Ground-state bootstrap of two planar rotors with cosine coupling

The angles φⱼ have period 2π, and nⱼ = −i ∂/∂φⱼ has no cut-off. H = n₁² + n₂² + V, with
  V = cos φ₁ + cos 2φ₁ + 4 cos(φ₁ + φ₂) + cos 2φ₂.
Bound the ground energy E₀ on both sides.

Bounds are rounded outwards (lower ones down, upper ones up). Gaps and growth factors come from the printed numbers.

The ground state is invariant under (φ₁, φ₂) → (−φ₁, −φ₂). For an angle θ, write i[H, θ] = 2κm with [θ, m] = i, and V′ = i[m, V]. The stationarity of m sin tθ is the recursion 2κt⟨m cos tθ m⟩ = ⟨V′ sin tθ⟩ − ½κt³⟨cos tθ⟩. For instance, at t = 1:
  θ = 2φ₁: κ = 4, m = 0.5n₁, V′ = −0.5 sin φ₁ − sin 2φ₁ − 2 sin(φ₁ + φ₂)
    ⟨m cos θ m⟩ = (−2 − ⟨cos φ₁⟩ − 8⟨cos 2φ₁⟩ − 4⟨cos(φ₁ − φ₂)⟩ + ⟨cos 3φ₁⟩ + 2⟨cos 4φ₁⟩ + 4⟨cos(3φ₁ + φ₂)⟩)/32
  θ = φ₁ + φ₂: κ = 2, m = 0.5n₁ + 0.5n₂, V′ = −0.5 sin φ₁ − sin 2φ₁ − 4 sin(φ₁ + φ₂) − sin 2φ₂
    ⟨m cos θ m⟩ = (−8 − ⟨cos φ₂⟩ − 4⟨cos(φ₁ + φ₂)⟩ − 4⟨cos(φ₁ − φ₂)⟩ + ⟨cos(2φ₁ + φ₂)⟩ + 2⟨cos(3φ₁ + φ₂)⟩ + 8⟨cos(2φ₁ + 2φ₂)⟩ + 2⟨cos(φ₁ + 3φ₂)⟩)/16
  θ = φ₁: κ = 1, m = n₁, V′ = −sin φ₁ − 2 sin 2φ₁ − 4 sin(φ₁ + φ₂)
    ⟨m cos θ m⟩ = −0.25 − 0.75⟨cos φ₁⟩ − ⟨cos φ₂⟩ + 0.25⟨cos 2φ₁⟩ + 0.5⟨cos 3φ₁⟩ + ⟨cos(2φ₁ + φ₂)⟩

For a real periodic F, H is the local energy ε = (H exp F)/exp F plus a positive form in the operators ∂ⱼ − ∂ⱼF. Take
  F = −0.2 cos φ₁ − 0.2 cos 2φ₁ − 0.7 cos(φ₁ + φ₂) − 0.2 cos 2φ₂
  ∂₁F = 0.2 sin φ₁ + 0.4 sin 2φ₁ + 0.7 sin(φ₁ + φ₂)
  ∂₂F = 0.7 sin(φ₁ + φ₂) + 0.4 sin 2φ₂
  ε = −0.67 + 0.72 cos φ₁ − 0.14 cos φ₂ + 0.22 cos 2φ₁ + 2.6 cos(φ₁ + φ₂) − 0.56 cos(φ₁ − φ₂) + 0.2 cos 2φ₂ + 0.08 cos 3φ₁ + 0.14 cos(2φ₁ + φ₂) + 0.08 cos 4φ₁ + 0.28 cos(3φ₁ + φ₂) + 0.49 cos(2φ₁ + 2φ₂) + 0.28 cos(φ₁ + 3φ₂) + 0.08 cos 4φ₂
A sum of squares proves ε ≥ −3.49, so E₀ ≥ −3.49. With more harmonics,
  F = −0.32 cos φ₁ − 0.11 cos 2φ₁ − 1.13 cos(φ₁ + φ₂) + 0.32 cos(φ₁ − φ₂) − 0.08 cos 2φ₂ − 0.06 cos(2φ₁ + 2φ₂)
  ε = −1.4819 + 0.6096 cos φ₁ − 0.2592 cos φ₂ + 0.592 cos 2φ₁ + 1.5904 cos(φ₁ + φ₂) + 0.2106 cos(φ₁ − φ₂) + 0.6536 cos 2φ₂ + 0.0704 cos 3φ₁ + 0.3616 cos(2φ₁ + φ₂) − 0.1024 cos(2φ₁ − φ₂) − 0.0384 cos(φ₁ + 2φ₂) + 0.0242 cos 4φ₁ + 0.2486 cos(3φ₁ + φ₂) − 0.0704 cos(3φ₁ − φ₂) + 0.7969 cos(2φ₁ + 2φ₂) + 0.1024 cos(2φ₁ − 2φ₂) + 0.1808 cos(φ₁ + 3φ₂) − 0.0512 cos(φ₁ − 3φ₂) + 0.0128 cos 4φ₂ + 0.0384 cos(3φ₁ + 2φ₂) + 0.0264 cos(4φ₁ + 2φ₂) + 0.2712 cos(3φ₁ + 3φ₂) + 0.0192 cos(2φ₁ + 4φ₂) + 0.0144 cos(4φ₁ + 4φ₂)
Now ε ≥ −3.15, so E₀ ≥ −3.15.

At level L, an operator O combines products of up to L of V's exponentials, and of up to L − 1 with one nⱼ. Every state has ⟨O†O⟩ ≥ 0, and the ground state is stationary and has ⟨O†[H, O]⟩ ≥ 0 too. The least and greatest ⟨H⟩ that they allow bound E₀, by exactly checked semidefinite duals. The gap is from the lower bound to the best trial energy, relative to the energy gained from V, −E₀ ≈ 2.77.

L | operators | lower, from ⟨O†O⟩ alone | lower | upper | gap | seconds
1 | 11 | −3.27 | −3.13 | none | 0.13 | 0.1
2 | 51 | −2.802 | −2.7804 | −1.87 | 0.0026 | 1

Trial states give E₀ ≤ −2.51 (a product state) and E₀ ≤ −2.7731 (all |nⱼ| ≤ 15). With constraints left out at level 2:

restriction | lower | distance from the best trial energy grows by
no exponential multiplies an nⱼ | −2.834 | ×8.3
only multiples of one term's angle | −2.806 | ×4.5
no new operator uses 2φ₁ | −2.796 | ×3.1
no new operator uses φ₁ + φ₂ | −2.823 | ×6.8
no new operator uses φ₁ | −2.795 | ×3.0

The constraints bound other means too. The last two columns are uncertified.

mean of | certified at level 2, with ⟨H⟩ ≤ the trial energy | an optimum of ⟨O†O⟩ ≥ 0 at level 1 | product state
cos(φ₁ + φ₂) | [−0.772, −0.759] | −0.77 | −0.72
cos 2φ₁ | [−0.364, −0.295] | −0.38 | −0.47
cos 2φ₂ | [−0.404, −0.333] | −0.50 | −0.51
cos φ₁ | [−0.313, −0.247] | −0.31 | −0.22
n₁² | [0.619, 0.676] | 0.46 | 0.78
n₁n₂ | [0.302, 0.342] | 0.24 | 0 within 10⁻⁴
n₂² | [0.592, 0.659] | 0.54 | 0.77

Second-order perturbation theory gives −4.75, which is provably too low. The harmonic approximation min V + ½Σω, with min V ≈ −6.083 and ω ≈ 2.81, 4.88, gives −2.238, which is provably too high.